Ternary alloy on the centred rectangular lattice: how to share the energy among clusters

The infinite centred rectangular lattice consists of the integer points (x, y) with x + y even, with metric R² = x² + 2y². Each site holds an atom X, Y or Z. An X or Y has the energy −μ, and a pair of them has V, labelled by its symmetry class and species. Z has no energy.

class | R² | example | pairs per site
1 | 3 | (0,0) to (1,1) | 2
3 | 8 | (0,0) to (0,2) | 1

Bound the ground-state energy per site, E₀, for (V₁_XX, V₁_YY, V₁_XY, V₃_XX, V₃_YY, V₃_XY, μ_X, μ_Y) = (5, 3, 3, 5, 5, 1, 11, 16), (6, 3, 3, 1, 1, −2, 7, 4) and (10, 5, 4, 10, 7, −4, 22, 17).

With θ and P the fractions of sites and of ordered pairs that hold those species, the energy per site is E = 2V₁_XX P₁_XX + 2V₁_YY P₁_YY + 4V₁_XY P₁_XY + V₃_XX P₃_XX + V₃_YY P₃_YY + 2V₃_XY P₃_XY − μ_X θ_X − μ_Y θ_Y. If a cluster's energy ε averages to E over its symmetry images, then E₀ ≥ min ε. Equal shares divide each coefficient by the number of such terms in the cluster. Optimized shares, from a linear program, move weight between terms that are congruent under the lattice's symmetries. Consistent marginals also allow differences of congruent products that are not in H, which average to zero too. Every bound is checked exactly on all states. The clusters need not be nested, and a site's letter also stands for its value.

sites | cluster | terms in θ_X, θ_Y, P₁_XX, P₁_YY, P₁_XY, P₃_XX, P₃_YY, P₃_XY | states up to symmetry
4 | a (1,−1), b (0,0), c (2,0), d (1,1) | 4, 4, 4, 4, 8, 1, 1, 2 | 36
5 | a (0,0), b (2,0), c (1,1), d (0,2), e (2,2) | 5, 5, 4, 4, 8, 2, 2, 4 | 81
6 | a (−1,−1), b (5,−1), c (0,0), d (4,0), e (−1,1), f (5,1) | 6, 6, 4, 4, 8, 2, 2, 4 | 216
7 | a (1,−1), b (0,0), c (2,0), d (1,1), e (0,2), f (2,2), g (1,3) | 7, 7, 8, 8, 16, 4, 4, 8 | 648

The 4-site cluster can be checked by hand. The table below lists its states up to symmetry, with their sums of the terms in θ_X, θ_Y, P₁_XX, P₁_YY, P₁_XY, P₃_XX, P₃_YY, P₃_XY, and their energies.
For (5, 3, 3, 5, 5, 1, 11, 16), equal shares for (θ_X, θ_Y, P₁_XX, P₁_YY, P₁_XY, P₃_XX, P₃_YY, P₃_XY) are (−11/4, −4, 5/2, 3/2, 3/2, 5, 5, 1), which gives ε₁ ≥ −9. Adding (1/4)(aˣ + dˣ) − (1/4)(bˣ + cˣ) − (7/4)(aʸ + dʸ) + (7/4)(bʸ + cʸ) + (3/4)(aʸbˣ + aʸcˣ + bˣdʸ + cˣdʸ) − (3/4)(aˣbʸ + aˣcʸ + bʸdˣ + cʸdˣ) (aˣ is 1 if a holds X, and otherwise 0), which averages to 0, gives ε₁′ ≥ −29/4.
For (6, 3, 3, 1, 1, −2, 7, 4), equal shares are (−7/4, −1, 3, 3/2, 3/2, 1, 1, −2), which gives ε₂ ≥ −19/4. Adding (1/8)(aˣ + dˣ) − (1/8)(bˣ + cˣ) + (7/8)(aʸ + dʸ) − (7/8)(bʸ + cʸ), which averages to 0, gives ε₂′ ≥ −15/4.
For (10, 5, 4, 10, 7, −4, 22, 17), equal shares are (−11/2, −17/4, 5, 5/2, 2, 10, 7, −4), which gives ε₃ ≥ −55/4. Adding −(3/14)(aˣ + dˣ) + (3/14)(bˣ + cˣ) + (51/28)(aʸ + dʸ) − (51/28)(bʸ + cʸ) − (11/7)(aʸbˣ + aʸcˣ + bˣdʸ + cˣdʸ) + (11/7)(aˣbʸ + aˣcʸ + bʸdˣ + cʸdˣ), which averages to 0, gives ε₃′ ≥ −85/7.

abcd | sums of its terms | 4ε₁ | 4ε₁′ | 4ε₂ | 8ε₂′ | 4ε₃ | 14ε₃′
ZZZZ | 0, 0, 0, 0, 0, 0, 0, 0 | 0 | 0 | 0 | 0 | 0 | 0
ZZZX | 1, 0, 0, 0, 0, 0, 0, 0 | −11 | −10 | −7 | −13 | −22 | −80
ZZZY | 0, 1, 0, 0, 0, 0, 0, 0 | −16 | −23 | −4 | −1 | −17 | −34
ZZXZ | 1, 0, 0, 0, 0, 0, 0, 0 | −11 | −12 | −7 | −15 | −22 | −74
ZZXX | 2, 0, 1, 0, 0, 0, 0, 0 | −12 | −12 | −2 | −4 | −24 | −84
ZZXY | 1, 1, 0, 0, 1, 0, 0, 0 | −21 | −26 | −5 | −4 | −31 | −102
ZZYZ | 0, 1, 0, 0, 0, 0, 0, 0 | −16 | −9 | −4 | −15 | −17 | −85
ZZYX | 1, 1, 0, 0, 1, 0, 0, 0 | −21 | −16 | −5 | −16 | −31 | −115
ZZYY | 0, 2, 0, 1, 0, 0, 0, 0 | −26 | −26 | −2 | −4 | −24 | −84
ZXXZ | 2, 0, 0, 0, 0, 0, 0, 0 | −22 | −24 | −14 | −30 | −44 | −148
ZXXX | 3, 0, 2, 0, 0, 0, 0, 0 | −13 | −14 | 3 | 5 | −26 | −88
ZXXY | 2, 1, 0, 0, 2, 0, 0, 0 | −26 | −29 | −6 | −7 | −45 | −170
ZXYZ | 1, 1, 0, 0, 0, 0, 0, 0 | −27 | −21 | −11 | −30 | −39 | −159
ZXYX | 2, 1, 1, 0, 1, 0, 0, 0 | −22 | −18 | 0 | −7 | −33 | −119
ZXYY | 1, 2, 0, 1, 1, 0, 0, 0 | −31 | −29 | −3 | −7 | −38 | −152
ZYYZ | 0, 2, 0, 0, 0, 0, 0, 0 | −32 | −18 | −8 | −30 | −34 | −170
ZYYX | 1, 2, 0, 0, 2, 0, 0, 0 | −31 | −22 | −3 | −19 | −40 | −150
ZYYY | 0, 3, 0, 2, 0, 0, 0, 0 | −36 | −29 | 0 | −7 | −31 | −134
XZZX | 2, 0, 0, 0, 0, 1, 0, 0 | −2 | 0 | −10 | −18 | −4 | −20
XZZY | 1, 1, 0, 0, 0, 0, 0, 1 | −23 | −29 | −19 | −30 | −55 | −170
XZXX | 3, 0, 2, 0, 0, 1, 0, 0 | 7 | 8 | 7 | 15 | 14 | 46
XZXY | 2, 1, 1, 0, 1, 0, 0, 1 | −18 | −22 | −8 | −9 | −49 | −168
XZYX | 2, 1, 0, 0, 2, 1, 0, 0 | −6 | −3 | −2 | −9 | −5 | −5
XZYY | 1, 2, 0, 1, 1, 0, 0, 1 | −27 | −29 | −11 | −21 | −54 | −170
XXXX | 4, 0, 4, 0, 0, 1, 0, 0 | 16 | 16 | 24 | 48 | 32 | 112
XXXY | 3, 1, 2, 0, 2, 0, 0, 1 | −13 | −15 | 3 | 12 | −43 | −166
XXYX | 3, 1, 2, 0, 2, 1, 0, 0 | 3 | 5 | 15 | 24 | 13 | 61
XXYY | 2, 2, 1, 1, 2, 0, 0, 1 | −22 | −22 | 0 | 0 | −48 | −168
XYYX | 2, 2, 0, 0, 4, 1, 0, 0 | −10 | −6 | 6 | 0 | −6 | 10
XYYY | 1, 3, 0, 2, 2, 0, 0, 1 | −31 | −29 | −3 | −12 | −53 | −170
YZZY | 0, 2, 0, 0, 0, 0, 1, 0 | −12 | −26 | −4 | 6 | −6 | 30
YZXY | 1, 2, 0, 0, 2, 0, 1, 0 | −11 | −20 | 1 | 15 | −12 | −32
YZYY | 0, 3, 0, 2, 0, 0, 1, 0 | −16 | −23 | 4 | 15 | −3 | 15
YXXY | 2, 2, 0, 0, 4, 0, 1, 0 | −10 | −14 | 6 | 24 | −18 | −94
YXYY | 1, 3, 0, 2, 2, 0, 1, 0 | −15 | −17 | 9 | 24 | −9 | −47
YYYY | 0, 4, 0, 4, 0, 0, 1, 0 | −20 | −20 | 12 | 24 | 0 | 0

For (5, 3, 3, 5, 5, 1, 11, 16), take species X at (0,0); species Z at (1,3); otherwise species Y, with periods (2,2), (2,−2) (4-site cell). Its moments (θ_X, θ_Y, P₁_XX, P₁_YY, P₁_XY, P₃_XX, P₃_YY, P₃_XY) are (1/4, 1/2, 0, 1/4, 1/8, 0, 0, 1/4), so E₀ ≤ −29/4. The table gives a lowest state of each cluster under equal shares, and its lower bounds. Gaps, in brackets, are relative to the ordering energy (a uniformly random configuration’s energy minus this one’s), −41/9 + 29/4 = 97/36. Consistent marginals gain nothing over optimized shares on these clusters.

sites | lowest state | equal | optimized
4 | ZYYY | −9 (65%) | −29/4
5 | XXZYY | −49/5 (95%) | −29/4
6 | XXZZYY | −8 (28%) | −29/4
7 | YXXZYYY | −123/14 (57%) | −29/4

So E₀ = −29/4. On 4 sites equal shares pick ZYYY, which, averaged over the cluster's symmetries, gives ⟨bʸ⟩ = 1 but ⟨aʸ⟩ = 1/2, although these are congruent.

For (6, 3, 3, 1, 1, −2, 7, 4), take species Y at (0,0); species X at (0,2); otherwise species Z, with periods (2,2), (2,−2) (4-site cell). Its moments are (1/4, 1/4, 0, 0, 0, 0, 0, 1/4), so E₀ ≤ −15/4. Gaps, in brackets, are relative to the ordering energy, −5/9 + 15/4 = 115/36. Consistent marginals gain nothing over optimized shares on these clusters.

sites | lowest state | equal | optimized
4 | XZZY | −19/4 (31%) | −15/4
5 | XXZYY | −32/5 (83%) | −15/4
6 | XXZZYY | −17/3 (60%) | −15/4
7 | ZXXZYYZ | −29/7 (12%) | −15/4

So E₀ = −15/4.

For (10, 5, 4, 10, 7, −4, 22, 17), take species X where y ≡ 0, 3 mod 7; species Z for 4, 6; otherwise species Y (7-site cell). Its moments are (2/7, 3/7, 0, 1/7, 1/7, 0, 0, 2/7), so E₀ ≤ −85/7. Gaps, in brackets, are relative to the ordering energy, −62/9 + 85/7 = 331/63. Consistent marginals gain nothing over optimized shares on these clusters.

sites | lowest state | equal | optimized
4 | XZZY | −55/4 (31%) | −85/7
5 | XXZYY | −98/5 (142%) | −85/7
6 | XXZZYY | −17 (92%) | −85/7
7 | XYYZXXY | −103/7 (49%) | −85/7

So E₀ = −85/7.

The linear programs for the two largest clusters took 0.08 s on 6 sites and 0.2 s on 7 sites.